23 + 3 + 1 unequal charges on the sphere S² with the inverse-cube repulsion 1/r³

27 classical particles lie on the unit sphere in ℝ³: 23 of kind A with charge q = 1, 3 of kind B with charge q = 2 and 1 of kind C with charge q = 4. A pair at chord distance r has the energy qq′ times 1/r³. Enclose the lowest total energy E₀.

Bounds are rounded outwards (lower ones down, upper ones up). Unless stated otherwise, gaps come from the printed bounds, and shares of the gap are rounded so that they add up.

With t = x·y = 1 − r²/2, two unit charges have f(t) = 1/(2 − 2t)^(3/2). The zonal polynomials of S² are P₁ = t, P₂ = (3t² − 1)/2, P₃ = (5t³ − 3t)/2, P₄ = (35t⁴ − 30t² + 3)/8, … By the addition theorem, Σ_ij z_i z_j P_k(t_ij) ≥ 0 for any weights z.

First take z = q. Then any h = Σ c_k P_k ≤ f with c₁, c₂, … ≥ 0 gives E₀ ≥ [1089c₀ − 51h(1)]/2, as Σq = 33 and Σq² = 51. That is the Delsarte–Yudin problem for M = 363/17 ≈ 21.353 equal particles. If their low multipoles vanished, a particle's partners would have Σ t^j = M⟨t^j⟩ − 1, with the uniform average ⟨t^j⟩, that is −1, 6.1176, −1, 3.2706, −1, 2.0504, … The best h of degree m touches f at the nodes t of their Gauss or Radau rule, with weights w, and proves 25.5 Σ w f. The table skips some m, and uses the unrounded t and w.
m | t (w) | f(t) | lower bound
1 | −0.049 (20.35) | 0.3290 | 170
2 | −1 (5.05), 0.264 (15.31) | 0.1250, 0.5604 | 234
3 | −0.604 (10.02), 0.488 (10.33) | 0.1741, 0.9664 | 299
4 | −1 (2.19), −0.342 (10.18), 0.585 (7.98) | 0.1250, 0.2275, 1.324 | 335.5
5 | −0.797 (5.34), −0.094 (8.72), 0.648 (6.29) | 0.1467, 0.3090, 1.695 | 360.6
7 | −0.926 (2.15), −0.559 (5.61), 0.062 (7.14), 0.676 (5.45) | 0.1322, 0.1816, 0.3891, 1.921 | 370.9

A single h touches f at the same t for all pairs, whatever their charges. Instead give pairs of the kinds a and b their own h_ab = c_ab + Σ G_k[a, b] P_k ≤ f. If the matrices G_k are positive semidefinite, each multipole term T_k = ½ Σ_ij q_i q_j G_k[a_i, a_j] P_k(t_ij) is nonnegative, and E is a constant plus Σ_pairs qq′(f − h_ab) + Σ T_k. A certificate of degree 3, checked in interval arithmetic, is
h_AA = 0.725 + 1.41 P₁ + 1.13 P₂ + 0.68 P₃
h_AB = 0.711 + 1.27 P₁ + 0.96 P₂ + 0.52 P₃
h_AC = 0.669 + 1.08 P₁ + 0.75 P₂ + 0.34 P₃
h_BB = 0.687 + 1.15 P₁ + 0.83 P₂ + 0.4 P₃
h_BC = 0.642 + 0.98 P₁ + 0.64 P₂ + 0.26 P₃
The lone C has no pair of its own, and G_k[C, C] = 0.84, 0.5, 0.17. The G_k pass an exact positivity test, with determinants 3.6×10⁻⁵, 2.7×10⁻⁵, 0. The constant is qq′c_ab for each pair, less ½q² Σ_k G_k[a, a] for each particle:
E₀ ≥ 253 × 0.725 + 138 × 0.711 + 92 × 0.669 + 12 × 0.687 + 24 × 0.642 − 11.5 × 3.22 − 6 × 2.38 − 8 × 1.51 = 303.353.

Semidefinite programs give the best certificates. The middle columns are the dual optimum's nearest shell with at least 0.05 partners, as t (partners), and are uncertified.
degree | A around A | A around B | A around C | B around B | B around C | lower bound | seconds
1 | −0.018 (22) | −0.048 (23) | −0.107 (23) | −0.08 (2) | −0.14 (3) | 171 | 0.1
2 | 0.306 (16.08) | 0.264 (18.18) | 0.186 (19.42) | 0.221 (1.66) | 0.137 (1.1) | 236 | 0.1
3 | 0.538 (11.19) | 0.487 (10.79) | 0.393 (13.25) | 0.431 (2) | 0.328 (0.73) | 304 | 0.2
6 | 0.747 (5.39) | 0.677 (5.75) | 0.553 (9.05) | 0.59 (1.36) | −0.224 (1.23) | 395.9 | 0.4
9 | 0.766 (4.37) | 0.706 (6.31) | 0.622 (6.84) | 0.081 (1.74) | −0.566 (2.91) | 407.53 | 0.7
15 | 0.769 (4.27) | 0.704 (6.31) | 0.621 (6.87) | 0.068 (1.81) | −0.026 (0.09) | 408.05 | 1.0
24 | 0.769 (4.27) | 0.705 (6.3) | 0.621 (6.86) | 0.068 (1.81) | −0.026 (0.08) | 408.06 | 2.1

The best of 800 numerical descents (point group C1) has its nearest pairs in these ranges (up to four in a row).
pairs | t (partners) | energy of all such pairs
A around A | 0.81 to 0.06 (11.04), 0.003 to −1 (10.96) | 240.53
A around B | 0.73 to 0.66 (4.67), 0.32 to 0.06 (7), −0.01 to −0.05 (0.67), −0.13 (0.33) | 96.31
A around C | 0.63 to 0.61 (5), 0.13 to −0.02 (7), −0.24 (1), −0.47 to −0.58 (5) | 48.43
B around B | 0.65 (0.67), −0.45 (0.67), −0.94 (0.67) | 8.25
B around C | 0.5 to 0.49 (2), −0.34 (1) | 17.49
So 408.06 ≤ E₀ ≤ 411.01. Relative to the upper bound, the gap is 9.8% with a single h of degree 7, and with matrices 58% at degree 1, 43% at 2, 26% at 3, 3.7% at 6, 0.85% at 9, 0.72% at 15 and 0.72% at 24.

From unrounded values, the last gap comes from f − h on AA pairs (35%), f − h on BC pairs (14%), f − h on AB pairs (5%), T₁ (5%) and other terms, each no larger (41% in all). In the degree-24 certificate, the top eigenvectors of G₁, G₂, …, times the charges, weight a C 2.57, 2.16, 1.71, 1.21, 0.67, 0.06, −0.6, −1.65 times as much as an A, against the charge ratio 4.